Two-sided bounds on the π ionization energies of tetracyanoquinodimethane

Tetracyanoquinodimethane, C₁₂H₄N₄, has the SMILES N#CC(C#N)=C1C=CC(=C(C#N)C#N)C=C1, whose order numbers its heavy atoms. It is held planar, with these (y, z) in Å and their images under y → −y and z → −z: N1 (−2.21, 4.17), C2 (−1.21, 3.57), C3 (0, 2.82), C6 (0, 1.43), C7 (1.24, 0.68). Hydrogens lie on the outer bisectors, with C–H = 1.09 Å. Ĥ is the Coulomb Hamiltonian of 6 of its 16 valence π electrons (98 electrons in all are frozen) in 10 orbitals: π₆² π₇² π₈² of Hartree–Fock (RHF) in 6-31G, and the lowest 7 of the 8 virtual π combinations closest to the STO-3G space. Its rounded integrals define a finite-basis problem, not the continuum one. Energies are in eV, with totals counted from E(RHF) = −674.164 Eh. The Fock levels are π₆ −12.19 (18% each on C6 and C9), π₇ −11.85, π₈ −9.26 (21% each on C10 and C3), π₉ −0.76 (16% each on C10 and C3), π₁₀ 3.98 (25% each on C6 and C9), π₁₁ 4.85, π₁₂ 6.89, π₁₃ 6.91, π₁₄ 8.39 and π₁₅ 10.71 (13% each on C10 and C3). Percentages are uncertified weights of orbitals on atoms and, below, of vectors in excitations i → a of the RHF determinant (only the largest are listed).

ψ is the lowest of 1280 ¹Ag states (in D₂h). Bound the vertical ionization energies I₁ ≤ I₂ ≤ …, counted within each symmetry, to ²B₃u, ²B₁g and ²B₂g states of C₁₂H₄N₄⁺ in the same orbitals, with trial spaces of up to n + 1 holes and n particles (1h, 2h1p, …) and sharp floors under higher levels. Bounds are rounded outwards. Widths are taken from the printed bounds; other table entries, intermediate steps and diagnostics use unrounded values.

As exceptions, the intervals for I + ε and comparisons between bounds come from the printed numbers. In the tables, the Ritz value θ₁ is an upper bound, and so is rounded up.

A converged Temple bound fixes ψ's energy at −1.3535. Counted from there, Ritz values θ_j are upper bounds on I_j. Let W be the Gram matrix of their residuals, with W₁₁ = σ₁². Let β_m be level m + 1, rounded down after an untimed diagonalization and proved by a Cholesky factorization, so that I_(m+1) ≥ β_m. If θ_m < β_m, the eigenvalues of the m×m matrix θ_j δ_jk − W_jk/√((β_m − θ_j)(β_m − θ_k)) are lower bounds on I₁ to I_m (Lehmann; Temple for m = 1).

²B₃u has 830 states, beginning with 91% π₈ hole, 63% π₆ π₈ → π₉, 54% π₆ π₈ → π₉ and 51% π₆ π₈ → π₉, and β₁ = 16.19, β₂ = 16.30 and β₃ = 19.28. The bare π₈ hole has θ = 9.265 + 1.353, and 24% of its variance is from 2h1p terms; its largest part is 22% π₇² π₈ → π₁₁². At 5h4p, θ₁ = 9.363, θ₂ = 16.200, W₁₁ = 0.003070, W₂₂ = 0.2745 and |W₁₂| = 0.003895. Temple gives I₁ ≥ 9.363 − 0.003070/(16.19 − 9.363) ≈ 9.36. For m = 2 the diagonal is 9.363 − 0.003070/6.937 = 9.36 and 16.200 − 0.2745/0.100 = 13.45, and the coupling 0.003895/√(6.937×0.100) = 0.00468, so I₁ ≥ 9.36 and I₂ ≥ 13.45.
space | size | ms | θ₁ | σ₁ | I₁ ≥ (m = 1) | I₁ ≥ (m = 2) | I₁ ≥ (m = 3) | I₂ without β₁
1h | 1 | 0.5 | 10.62 | 4.68 | 6.69 | – | – | –
2h1p | 17 | 1 | 10.10 | 4.00 | 7.47 | – | 6.46 | [8.36, 17.17]
3h2p | 121 | 2 | 9.41 | 1.16 | 9.20 | – | 9.25 | [11.80, 16.66]
4h3p | 400 | 6 | 9.373 | 0.643 | 9.312 | 3.281 | 9.331 | [15.82, 16.23]
5h4p | 706 | 28 | 9.3630 | 0.0554 | 9.3624 | 9.3624 | 9.3626 | [16.107, 16.201]
At 4h3p, m = 3 is 1.5 times as tight as Temple. At 4h3p, m = 2 is 100 times looser than Temple.

²B₁g has 820 states, beginning with 83% π₇ hole, 36% π₇ π₈² → π₉², 70% π₆ π₇ → π₉ and 32% π₇ π₈ → π₁₀, and β₁ = 16.65, β₂ = 17.52 and β₃ = 19.17. The bare π₇ hole has θ = 11.849 + 1.353, and 33% of its variance is from 2h1p terms; its largest part is 16% π₆ π₇ → π₉. At 2h1p, Temple gives I₁ ≥ 12.279 − 3.827²/(16.65 − 12.279) ≈ 8.92.
space | size | ms | θ₁ | σ₁ | I₁ ≥ (m = 1) | I₁ ≥ (m = 2) | I₁ ≥ (m = 3)
1h | 1 | 0.6 | 13.21 | 4.90 | 6.25 | – | –
2h1p | 16 | 1 | 12.28 | 3.83 | 8.92 | – | –
3h2p | 120 | 1 | 11.45 | 1.47 | 11.02 | 9.13 | 11.11
4h3p | 396 | 7 | 11.384 | 0.778 | 11.267 | 11.274 | 11.303
5h4p | 702 | 25 | 11.3658 | 0.0626 | 11.3649 | 11.3650 | 11.3652
At 4h3p, m = 3 is 1.4 times as tight as Temple. At 3h2p, m = 2 is 5.4 times looser than Temple.

²B₂g has 830 states, beginning with 60% π₆ hole, 54% π₈² → π₉, 68% π₇ π₈ → π₁₁ and 40% π₆² → π₉, and β₁ = 13.58, β₂ = 17.17 and β₃ = 17.66. The bare π₆ hole has θ = 12.187 + 1.353, and 13% of its variance is from 2h1p terms; its largest part is 23% π₆ π₇² → π₁₁². At 3h2p, Temple gives I₁ ≥ 11.751 − 1.876²/(13.58 − 11.751) ≈ 9.82.
space | size | ms | θ₁ | σ₁ | I₁ ≥ (m = 1) | I₁ ≥ (m = 2) | I₁ ≥ (m = 3)
1h | 1 | 0.5 | 13.55 | 4.63 | −524 | – | –
2h1p | 17 | 1 | 12.41 | 4.01 | −1.25 | 7.81 | –
3h2p | 121 | 2 | 11.76 | 1.88 | 9.82 | 10.55 | −56.82
4h3p | 400 | 7 | 11.62 | 0.757 | 11.32 | 11.51 | 11.51
5h4p | 706 | 26 | 11.6035 | 0.164 | 11.5897 | 11.5985 | 11.5989
At 5h4p, m = 3 is 3.0 times as tight as Temple. At 3h2p, m = 3 is 35 times looser than Temple.

The best bounds, including those from β, compare with Koopmans' theorem (ε is the Fock level, as rounded) as follows, for the distinct tabulated levels enclosed to within 2 eV:
state | largest part | I | width/I | Koopmans' −ε | I + ε
1 ²B₃u | 91% π₈ hole | [9.3626, 9.3630] | 0.0043% | 9.26 | [0.1026, 0.1030]
1 ²B₁g | 83% π₇ hole | [11.3652, 11.3658] | 0.0053% | 11.85 | [−0.4848, −0.4842]
1 ²B₂g | 60% π₆ hole | [11.5989, 11.6035] | 0.040% | 12.19 | [−0.5911, −0.5865]
2 ²B₃u | 63% π₆ π₈ → π₉ | [16.19, 16.201] | 0.068% | – | –